Critical couplings of the finite-range well r⁴(1 − r²) in two dimensions, from Birman–Schwinger traces

In the continuum in two dimensions, H = −∇² − g v(r) (ħ = 1, mass ½), with v(r) = r⁴(1 − r²) for r < 1 and v = 0 beyond. Bound states with |m| = 1 appear at couplings g₁ < g₂ < …. Bound the first two from the sums Tₙ = Σⱼ gⱼ⁻ⁿ, then repeat for |m| = 2 and for |m| = 3.

Bounds are rounded outwards (lower ones down, upper ones up). Percentages come from the printed numbers.

At zero energy the radial function is r f, with f″ + 3f′/r = −g v f and f(0) = 1. It joins 1/r at r = 1 when the Jost function D(g) = f(1) + f′(1)/2 vanishes. In f = Σ(−g)ⁿfₙ, with f₀ = 1, the step from v fₙ to fₙ₊₁ turns r^p into r^(p+2)/((p + 2)(p + 4)). With D = Σ(−g)ⁿdₙ, so that dₙ₊₁ = ∫₀¹ r v fₙ dr/2:

v f₀ = r⁴ − r⁶
f₁ = r⁶/48 − r⁸/80
d₁ = 1/12 − 1/16 = 1/48 ≈ 0.02083333
v f₁ = r¹⁰/48 − r¹²/30 + r¹⁴/80
f₂ = r¹²/8064 − r¹⁴/6720 + r¹⁶/23040
d₂ = 1/1152 − 1/840 + 1/2560 = 11/161280 ≈ 0.00006820437
v f₂ = r¹⁶/8064 − 11r¹⁸/40320 + 31r²⁰/161280 − r²²/23040
f₃ = r¹⁸/2903040 − r²⁰/1612800 + 31r²²/85155840 − r²⁴/14376960
d₃ = 1/290304 − 11/1612800 + 31/7096320 − 1/1105920 = 113/1277337600 ≈ 8.846526×10⁻⁸
d₄ ≈ 6.125199×10⁻¹¹

Decimals are shown rounded, and later steps use unrounded values. D is the determinant Π(1 − g/gⱼ) of a positive kernel, so T₁ = d₁, T₂ = d₁T₁ − 2d₂, and so on by Newton's identities:

T₂ = 1/2304 − 11/80640 = 1/3360 ≈ 0.0002976190
T₃ = 1/161280 − 11/7741440 + 113/425779200 = 179/35481600 ≈ 5.044868×10⁻⁶
T₄ = 179/1703116800 − 11/541900800 + 113/61312204800 − 1367/5579410636800 = 913/10567065600 ≈ 8.640052×10⁻⁸

Positivity means Tₙ^(−1/n) < g₁ < Tₙ₋₁/Tₙ. By Bonferroni's inequalities, the first zero of D cut off at order n is a lower bound for odd n and an upper one for even n. A validated node count gives 58.32884 < g₁ < 58.32885, and brackets give each printed bound's relative error, from the middle of that interval.

n | Tₙ^(−1/n) | Tₙ₋₁/Tₙ | zero at order n
1 | 48.0 (18%) | none | 48.0 (18%)
2 | 57.96 (0.63%) | 70.0 (20%) | 59.7 (2.4%)
3 | 58.306 (0.039%) | 59.00 (1.2%) | 58.278 (0.087%)
4 | 58.3271 (0.0030%) | 58.390 (0.10%) | 58.3302 (0.0023%)

Four traces also define a 2×2 Ritz problem, (T₁ − gT₂)(T₃ − gT₄) = (T₂ − gT₃)², or g² − 1132.010g + 62652.64 = 0. Its roots G₁ ≈ 58.355 and G₂ ≈ 1073.66 give g₁ ≤ 58.355, 2.3 times closer than T₃/T₄, and g₂ ≤ 1074. Taking G₂⁻⁴ ≈ 7.53×10⁻¹³ out of T₄ raises that trace's bound from 58.32717 to g₁ ≥ 58.32729, which removes 7.2% of its error. Taking G₁⁻² ≈ 0.00029366 out of T₂ gives g₂ ≥ 502, which is 11% below the node count's g₂ ≈ 566.18.

For |m| = 2, the divisor is (p + 2)(p + 6) and D = f(1) + f′(1)/4:
v f₀ = r⁴ − r⁶
f₁ = r⁶/60 − r⁸/96
d₁ = 1/24 − 1/32 = 1/96 ≈ 0.01041667
v f₁ = r¹⁰/60 − 13r¹²/480 + r¹⁴/96
f₂ = r¹²/11520 − 13r¹⁴/120960 + r¹⁶/30720
d₂ = 1/2880 − 13/26880 + 1/6144 = 17/645120 ≈ 0.00002635169
d₃ = 299/10218700800, d₄ ≈ 1.814428×10⁻¹¹
T₂ = 1/9216 − 17/322560 = 1/17920 ≈ 0.00005580357
T₃ = 1/1720320 − 17/61931520 + 299/3406233600 = 1/2534400 ≈ 3.945707×10⁻⁷
T₄ = 1/243302400 − 17/11560550400 + 299/980995276800 − 589/8115506380800 = 109/37955174400 ≈ 2.871809×10⁻⁹
Then g² − (46640/27)g + 4576000/21 = 0, so 136.605 ≤ g₁ ≤ 137.02 and, from T₂, 628 ≤ g₂ ≤ 1591.

For |m| = 3, the divisor is (p + 2)(p + 8) and D = f(1) + f′(1)/6:
v f₀ = r⁴ − r⁶
f₁ = r⁶/72 − r⁸/112
d₁ = 1/36 − 1/48 = 1/144 ≈ 0.006944444
v f₁ = r¹⁰/72 − 23r¹²/1008 + r¹⁴/112
f₂ = r¹²/15552 − 23r¹⁴/282240 + r¹⁶/39424
d₂ = 1/5184 − 23/84672 + 1/10752 = 29/2032128 ≈ 0.00001427075
d₃ ≈ 1.381529×10⁻⁸, d₄ ≈ 7.740801×10⁻¹²
T₂ = 1/20736 − 29/1016064 = 5/254016 ≈ 0.00001968380
T₃ = 5/36578304 − 29/292626432 + 110063/2655584870400 = 937/11855289600 ≈ 7.903645×10⁻⁸
T₄ ≈ 5.4886423×10⁻¹⁰ − 2.8090267×10⁻¹⁰ + 9.593949×10⁻¹¹ − 3.096320×10⁻¹¹ ≈ 3.329379×10⁻¹⁰
Then g² − 2465.855g + 526250.2 = 0, so 234.11 ≤ g₁ ≤ 236.1 and, from T₂, 760 ≤ g₂ ≤ 2230.

In these two cases node counts give g₁ ≈ 136.643 and 234.34, and g₂ ≈ 743.99 and 940.12, so g₂/g₁ goes from 9.71 to 5.44 and 4.01. Bargmann's 1/T₁ now falls short of g₁ by 30% and 39%, and T₂^(−1/2) by 2.0% and 3.8%. Since 236.1 < 502, the first |m| = 3 level binds before the second |m| = 1 level.